Lower bounds from spin-reflection positivity for a 12-site piece of the triangular lattice in the attractive Hubbard model

The sites, with one orbital each, lie on a triangular grid:

       1
 2   3   4       5
   6   7   8   9  10
            11  12

The 20 nearest-neighbour bonds are 2–3–4, 6–7–8–9–10, 11–12, 1–3, 1–4, 2–6, 3–6, 3–7, 4–7, 4–8, 5–9, 5–10, 8–11, 9–11, 9–12 and 10–12. The Hamiltonian is H = −t Σ hᵢⱼ + U Σ nᵢ↑nᵢ↓, where hᵢⱼ = Σσ (c†ᵢσ cⱼσ + h.c.) hops along a bond. Here t = 1 and U = −6, so energies are in units of t.

E(N) is the lowest energy of this finite lattice model with N electrons. We certify E(14) and its even neighbours.

Bounds are rounded outwards (lower ones down, upper ones up), unless marked ≈. Differences and percentages come from the printed numbers, and errors marked < are rounded up.

Every multiplet of 14 electrons has a state with seven of each spin. Its amplitudes form a 792×792 matrix W, indexed by the up and down occupations a and b. H acts as L(W) = TW + WT + D∘W, where T is the one-body operator for seven spinless fermions, ∘ multiplies entries and D(a, b) = −6a·b. So D is minus a Gram matrix.

Replacing a Hermitian W by |W| can't raise that term and changes no other, so some lowest state has W₀ ⪰ 0 (Lieb). If W ≻ 0 and L(W) ⪰ eW, then E(14) tr(W₀W) = tr(W₀L(W)) ≥ e tr(W₀W). This matrix form of Barta's bound needs only 792×792 factorizations for 627,264 amplitudes. The one-electron levels are −3.616, −3.063, −1.363, −0.849, −0.415, 0.217, 0.838, 1.272, 1.500, 1.573, 1.765 and 2.141. W = 1 has L(W) = 2T − 42, so the lowest seven give e ≈ 2×(−8.251) − 42 = −58.502. The best determinant found gives −46.83066 and a converged Lanczos vector −48.54906. Errors below are measured from the latter, as shares of the correlation energy between the two, 1.71840.

The matrix exp(−βT) is a number-projected BCS state, and multiplying its entries by exp(−gD), a Gutzwiller factor, keeps it positive. With tr W² = 1 and δ = 10⁻⁷ added to the diagonal, the largest e and the Rayleigh quotient bracket E(14) (a dash is below −100):

β | g = 0 | g = 0.05 | g = 0.1 | g = 0.2 | g = 0.3
0.15 | [−52.9, −46.4] | [−54.0, −45.6] | [−55.0, −44.9] | [−56.4, −43.7] | [−57.3, −42.9]
0.3 | [−56.3, −47.76] | [−51.1, −47.4] | [−52.5, −46.7] | [−54.7, −45.0] | [−56.2, −43.7]
0.4 | [−81, −47.67] | [−49.9, −47.90] | [−51.2, −47.4] | [−53.8, −45.7] | [−55.6, −44.2]
0.7 | [–, −46.3] | [−67, −47.83] | [−49.9, −48.18] | [−51.8, −46.9] | [−54.2, −45.1]
1.5 | [–, −43.8] | [−94, −46.3] | [−61, −47.75] | [−52.6, −47.69] | [−52.9, −45.9]
3 | [–, −42.5] | [–, −45.2] | [−78, −46.9] | [−69, −47.59] | [−66, −46.1]

The best lower bound here, at β = 0.7 and g = 0.1, errs by 79%, and the best upper bound, at the same point, by 21%. Lanczos vectors grown from W = 1 needn't be positive, so δ is tuned for their lower bounds.

steps | least eigenvalue of W | δ | E(14) ≥ | error | E(14) ≤ | error
4 | −0.01 | 0.03 | −51.43 | 168% | −47.760 | 46%
8 | −0.005 | 0.03 | −50.90 | 137% | −48.324 | 13%
12 | −0.01 | 0.1 | −53.68 | 299% | −48.493 | 3.3%
16 | −0.003 | 0.03 | −53.56 | 292% | −48.537 | 0.70%
24 | −7×10⁻⁴ | 0.003 | −51.52 | 173% | −48.54835 | 0.041%
32 | −3×10⁻⁶ | 3×10⁻⁴ | −49.74 | 69% | −48.54902 | 0.0023%
48 | 4×10⁻⁶ | 3×10⁻⁵ | −49.08 | 31% | −48.54906 | <0.0006%

After 139 Lanczos steps, W's eigenvalues begin 0.506, 0.303, 0.256, 0.226 and 0.199. With δ = 10⁻⁹ it proves −48.54908 ≤ E(14) ≤ −48.54906, in 14 s. Other sectors go the same way.

N | size of W | free electrons | E(N) ≥ | E(N) ≤ | E(N) − E(N − 2)
8 | 495 | −17.782 | −31.3092 | −31.3091 | –
10 | 792 | −18.612 | −37.4837 | −37.4835 | [−6.1746, −6.1743]
12 | 924 | −18.178 | −43.2078 | −43.2077 | [−5.7243, −5.7240]
14 | 792 | −16.502 | −48.5491 | −48.5490 | [−5.3414, −5.3412]
16 | 495 | −13.958 | −53.6078 | −53.6076 | [−5.0588, −5.0585]
18 | 220 | −10.958 | −58.4494 | −58.4493 | [−4.8418, −4.8415]

So at N = 14 the next pair costs 0.2824 to 0.2829 more than the last, against 0.868 for free electrons.